Metropolis dynamics of the ferromagnetic Ising chain in a field

Each site of an infinite chain has a spin + or −. A configuration's weight has a factor 2 for each pair of equal neighbours and 2 for each + spin. Each site flips at the rate min(1, new weight/old weight). Bound the generator's gap Δ in equilibrium.

All bounds are rounded outwards (lower ones down, upper ones up). The percentage width comes from the printed bounds, as does the percentage after “at least”, which is rounded down.

Minus the generator is H = Σhᵢ, where hᵢ flips site i (the dot), and is a projector times the sum g of its two rates:
context | + → − | − → + | g
+·+ | 1/8 | 1 | 9/8
+·− −·+ | 1/2 | 1 | 3/2
−·− | 1 | 1/2 | 3/2

Path coupling gives Δ ≥ κ if a one-site difference between two copies always heals faster, by κ, than it spreads. It spreads to a neighbour at the difference of that neighbour's two flip rates. The worst contexts, one for each net rate:
context | healing rate | spreading rates at offsets −1,1 | net
++·−− | 3/2 | 3/8, 1/2 | 5/8
−+·−− | 3/2 | 1/2, 1/2 | 1/2
++·++ | 9/8 | 3/8, 3/8 | 3/8
++·+− | 9/8 | 3/8, 1/2 | 1/4
−+·+− | 9/8 | 1/2, 1/2 | 1/8
So Δ ≥ 1/8.

On 2 free sites (in parentheses) between fixed ones, the nonzero blocks of H are
+(++,+−,−+,−−)+: [[2,−1,−1,0], [−8,12,0,−4], [−8,0,12,−4], [0,−8,−8,16]]/8, characteristic polynomial x(2x − 3)(8x² − 30x + 21), eigenvalues 0, (15 − √57)/8, 3/2, (15 + √57)/8
+(++,+−,−+,−−)− (and 1 more with this spectrum): [[5,−4,−1,0], [−8,12,0,−4], [−8,0,16,−8], [0,−8,−4,12]]/8, characteristic polynomial x(32x³ − 180x² + 312x − 165), eigenvalues 0, 1.02, 1.80, 2.80
−(++,+−,−+,−−)−: [[2,−1,−1,0], [−2,4,0,−2], [−2,0,4,−2], [0,−1,−1,2]]/2, eigenvalues 0, 1, 2, 3

On 3 free sites, the slowest blocks of H are
+(+++,++−,+−+,+−−,−++,−+−,−−+,−−−)+: [[3,−1,−1,0,−1,0,0,0], [−8,13,0,−4,0,−1,0,0], [−8,0,16,−4,0,0,−4,0], [0,−8,−8,20,0,0,0,−4], [−8,0,0,0,13,−1,−4,0], [0,−8,0,0,−8,24,0,−8], [0,0,−8,0,−8,0,20,−4], [0,0,0,−8,0,−4,−8,20]]/8, characteristic polynomial x(16x² − 66x + 57)(256x⁵ − 3072x⁴ + 13884x³ − 29340x² + 28701x − 10197), eigenvalues 0, 0.833, (33 − √177)/16, 1.68, 2.18, …
−(+++,++−,+−+,+−−,−++,−+−,−−+,−−−)−: [[9,−4,−1,0,−4,0,0,0], [−8,16,0,−4,0,−4,0,0], [−8,0,24,−8,0,0,−8,0], [0,−8,−4,20,0,0,0,−8], [−8,0,0,0,16,−4,−4,0], [0,−8,0,0,−8,24,0,−8], [0,0,−4,0,−8,0,20,−8], [0,0,0,−4,0,−4,−4,12]]/8, characteristic polynomial x(2x − 3)(x − 3)(32x⁵ − 420x⁴ + 2084x³ − 4839x² + 5177x − 1971), eigenvalues 0, 0.835, 3/2, 2.07, 2.30, …

A short certificate, checked exactly, is M = {h₁,h₂} + ΣᵢΣ_P aᵢ(P) g(P) Pᵢ ≥ 0, where h = Σg(P) P, with one projector P for each context:
context | g | a₁, a₂ | g − Σa
+·+ | 9/8 | 0.25, 0.26 | 0.615
+·− | 3/2 | 0.3, 0.59 | 0.61
−·+ | 3/2 | 0.55, 0.34 | 0.61
−·− | 3/2 | 0.4, 0.49 | 0.61
The anticommutators have total weight 1 at distance 1, as in H², and farther terms commute and have products ≥ 0. So the translates of M add up to at most H² − 0.61H, and Δ ≥ 0.61.

The transfer matrix on +, − is [[4,1], [2,2]]. From x² − 6x + 6 = 0 its top eigenvalue is 3 + √3, with left vector (1, 0.3660) and right (1, 0.7321). Unrounded, these give P(++) = 0.667, P(+−) = 0.122, P(−+) = 0.122, P(−−) = 0.089.

Upper bounds. A test function Σₓe^(ikx)uₓ gives Δ ≤ f/S, its Dirichlet form over its variance, per site. Below, [w] is 1 where the string w occurs and 0 elsewhere. For u = spin at k = 0, f sums probability × rate × |change|² over one direction of each move that contributes: +(−→+) 0.122 × 1 × 4; −(−→+)+ 0.0516 × 1 × 4; −(−→+)− 0.0377 × 1/2 × 4. S is the Fourier sum of the covariances at all distances, and both come from unrounded values. The best few distinct bounds from each length of string, with k the best multiple of π/2 or π/3 for each u:
u | mean | covariance at distance 0, 1, … | k | S | f | Δ ≤
spin | 0.577 | 0.667, 0.179, 0.0479 | 0 | 1.155 | 0.7698 | 0.667
[++] | 0.667 | 0.222, 0.119, 0.0319 | 0 | 0.548 | 0.385 | 0.703
[−−] | 0.0893 | 0.0813, 0.0298, 0.00798 | 0 | 0.163 | 0.179 | 1.10
[+++] | 0.564 | 0.246, 0.159, 0.0851 | 0 | 0.796 | 0.616 | 0.774
[++−] | 0.103 | 0.0925, −0.0106, −0.0106 | π/3 | 0.09864 | 0.1392 | 1.42
[++++] | 0.476 | 0.249, 0.176, 0.113, 0.0608 | 0 | 0.9940 | 0.8376 | 0.843
Optimizing u on 2, 3, 4, 7, 9 sites (2, 4, 8, 64, 256 parameters, 0.6 s) gives Δ ≤ 0.6565, 0.65464, 0.654476, 0.654453, 0.654452 at k = 0.

Lower bounds. Let εₘ be the least nonzero level of m consecutive terms with the worst fixed boundary. Terms more than 1 apart commute, so their products are ≥ 0, and ‖h‖ ≤ 3/2. Squaring the block and adding its translates, as Knabe did, then gives Δ ≥ (mεₘ − 3/2)/(m − 1). Gosset and Mozgunov's weights j(m + 1 − j) on the terms give (75/77)(ε₈ − 1/10) at m = 8. More flexibly, a semidefinite program makes Σᵢⱼhᵢhⱼ/(m − |i − j|) − γΣhᵢ/m + Y⊗1 − 1⊗Y ≥ 0 on the block, where Y acts on the excited states of m − 1 terms, within each class of strings that they connect. Over all translates Y cancels and only distant products are missing, so H² ≥ γH and Δ ≥ γ.
m | largest matrix | εₘ ≥ | that boundary | Knabe | Gosset–Mozgunov | unknowns in Y | γ | seconds
2 | 4 | 0.9312 | +…+ | 0.3624 | 0.3624 | 4 | 0.617 | 0.02
3 | 8 | 0.8326 | +…+ | 0.4989 | 0.531 | 24 | 0.6455 | 0.02
4 | 16 | 0.7657 | −…− | 0.520 | 0.554 | 112 | 0.6529 | 0.04
5 | 32 | 0.7303 | −…− | 0.537 | 0.564 | 480 | 0.65419 | 0.1
6 | 64 | 0.7096 | −…− | 0.551 | 0.569 | 1984 | 0.654408 | 3
7 | 128 | 0.6965 | −…− | 0.562 | 0.5715 | – | not run | 0.03
8 | 256 | 0.6877 | −…− | 0.571 | 0.572 | – | not run | 0.1

What mattered at m = 6. Each version of that inequality is limited by a worst block state (uncertified), whose products at distance 0, 1, … add up to about the best γ, in units of its energy. With Y = 0 it has 5, 18, 27, 27, 18, 5% of its energy on successive terms, whereas Y forces equal shares.
version | % of its energy in the leading contexts | products by distance | γ
Y = 0 | +·+: 32, +·−: 28, −·+: 28, −·−: 12 | 1.380, −0.809, 0.006, 0.001, ≈0, ≈0 | 0.577
no products beyond distance 1 | +·+: 35, +·−: 26, −·+: 26, −·−: 13 | 1.369, −0.740 | 0.629
full | +·+: 50, +·−: 22, −·+: 22, −·−: 6 | 1.312, −0.661, 0.003, 0.0003, ≈0, ≈0 | 0.654408

So 0.654408 ≤ Δ ≤ 0.654452, a width of 0.0067% of the upper bound. The level ε₈ exceeds Δ by at least 5.0%.